Ground-state phase diagram of the hard-core lattice gas on the Lieb lattice

The infinite Lieb lattice consists of the integer points (x, y) with no odd coordinate (type A) or one (type B), with metric R² = x² + y². Each site has an occupation n = 0 or 1, and H = Σ V nᵢnⱼ − Σ μ nᵢ, counting each pair once, with couplings labelled by symmetry class. No two particles may form a pair of class 1 or 2.

class | R² | example | pairs per site
1 | 1 | (0,0) to (1,0), A–B | 4/3
2 | 2 | (1,0) to (0,1), B–B | 4/3
3 | 4 | (0,0) to (2,0), A–A | 2/3
3′ | 4 | (−1,0) to (1,0), B–B, a site at its midpoint | 2/3

Bound the ground-state energy per site, E₀, for all real V₃, V₃′, μ_A and μ_B.

With spatial averages θ = ⟨n⟩ and P = ⟨nᵢnⱼ⟩, the energy per site is E = −(1/3)μ_A θ_A − (2/3)μ_B θ_B + (2/3)V₃P₃ + (2/3)V₃′P₃′. An inequality that holds in every state of a small cluster can be averaged over all the cluster's symmetry images. That makes it a linear constraint on these moments in any configuration, periodic or not. Below, a, b, c, … are the values on a cluster's sites, in order, and brackets give the classes of their pairs.

On the pair a (−1,0), b (1,0) [types BB; in class 3′], L₁ = ⟨a(1−b)⟩ = θ_B − P₃′ ≥ 0.
On (0,0), (2,0) [types AA; in class 3], L₂ = ⟨b(1−a)⟩ = θ_A − P₃ ≥ 0.
On the straight row a (0,0), b (1,0), c (2,0) [types ABA; ab, bc excluded; ac in class 3], the integer N = a+b+c has ⟨N⟩ = 2θ_A + θ_B and ⟨N²⟩ = 2θ_A + θ_B + 2P₃, so (N−1)(N−2) ≥ 0 gives L₃ = 1 − 2θ_A − θ_B + P₃ ≥ 0.
On the centred square a (0,−1), b (−1,0), c (0,0), d (1,0), e (0,1) [types BBABB; ab, ac, ad, bc, be, cd, ce, de excluded; ae, bd in 3′], N = a+b+c+d+e has ⟨N⟩ = θ_A + 4θ_B and ⟨N²⟩ = θ_A + 4θ_B + 4P₃′, so (N−1)(N−2) ≥ 0 gives L₄ = 1 − θ_A − 4θ_B + 2P₃′ ≥ 0.
On a (0,0), b (1,0), c (2,0), d (0,1), e (2,1), f (1,2) [types ABABBB; ab, ad, bc, bd, be, ce, df, ef excluded; ac in 3; bf, de in a further class 3″, with R² = 4; ae, af, cd, cf in a further class 4, with R² = 5], L₅ = ⟨ac(1−f) + f(1−a)(1−b)(1−c) + (1−a)(1−b)(1−c)(1−d)(1−e)⟩ = 1 − 2θ_A − 2θ_B + 2P₃ ≥ 0.

These, with the obvious P₃ ≥ 0 and P₃′ ≥ 0, enclose a polytope with 8 vertices. As E is linear, its least value at a vertex bounds E₀ from below.

vertex | k with Lₖ = 0 | θ_A | θ_B | P₃ | P₃′ | E
I | 1, 2, 3, 4 | 1 | 0 | 1 | 0 | (2V₃ − μ_A)/3
II | 1, 2, 4, 5 | 0 | 1/2 | 0 | 1/2 | (V₃′ − μ_B)/3
III | 1, 2 | 0 | 0 | 0 | 0 | 0
IV | 1, 3, 4, 5 | 1/2 | 1/4 | 1/4 | 1/4 | (V₃ + V₃′ − μ_A − μ_B)/6
V | 1, 3, 5 | 1/2 | 0 | 0 | 0 | −μ_A/6
VI | 2, 4 | 0 | 1/4 | 0 | 0 | −μ_B/6
VII | 4, 5 | 1/3 | 1/6 | 0 | 0 | (−μ_A − μ_B)/9
VIII | 3, 4, 5 | 1/2 | 1/8 | 1/8 | 0 | (V₃ − 2μ_A − μ_B)/12

Periodic structures realize these:
I: particles on type A and vacancies on type B.
II: particles only where x ≡ 1 mod 2 (3-site cell).
III: the empty lattice.
IV: particles only where 2x + y ≡ 0 mod 4 (6-site cell).
V: particles only where x + y ≡ 0 mod 4 (6-site √2×√2 cell).
VI: particles only at (1,0), with periods (2,2), (2,−2) (6-site √2×√2 cell).
VII: particles only where x + 2y ≡ 0 mod 6 (9-site cell).
VIII: particles only at (0,0), (2,2), (0,3), with periods (4,0), (2,4) (12-site cell).

As all 8 are realized, the bound is always exact. A realized vertex is a ground state wherever no adjacent vertex (in brackets) is lower, for example:
VI: 4V₃ + μ_B ≥ 2μ_A (I), 2V₃′ ≥ μ_B (II), μ_B ≥ 0 (III), μ_B ≥ 2μ_A (VII).
VII: 3V₃′ + μ_A ≥ 2μ_B (II), 2μ_B ≥ μ_A (V), 2μ_A ≥ μ_B (VI), 3V₃ + μ_B ≥ 2μ_A (VIII).
VIII: 7V₃ + μ_B ≥ 2μ_A (I), V₃ + 2V₃′ ≥ μ_B (IV), μ_B ≥ V₃ (V), 2μ_A ≥ 3V₃ + μ_B (VII).

The last table starts from the box in which each moment has its own range, and admits the Lₖ by cluster size. It counts the region's vertices and those that a structure realizes. The searches whose results were kept took 0.1 s, with candidate clusters and inequalities already listed.

inequalities | vertices | realized | relative volume
none | 16 | 2 | 249
up to 2 sites | 9 | 2 | 62.3
up to 3 sites | 5 | 3 | 5.19
up to 5 sites | 7 | 5 | 1.05
up to 6 sites | 8 | 8 | 1.00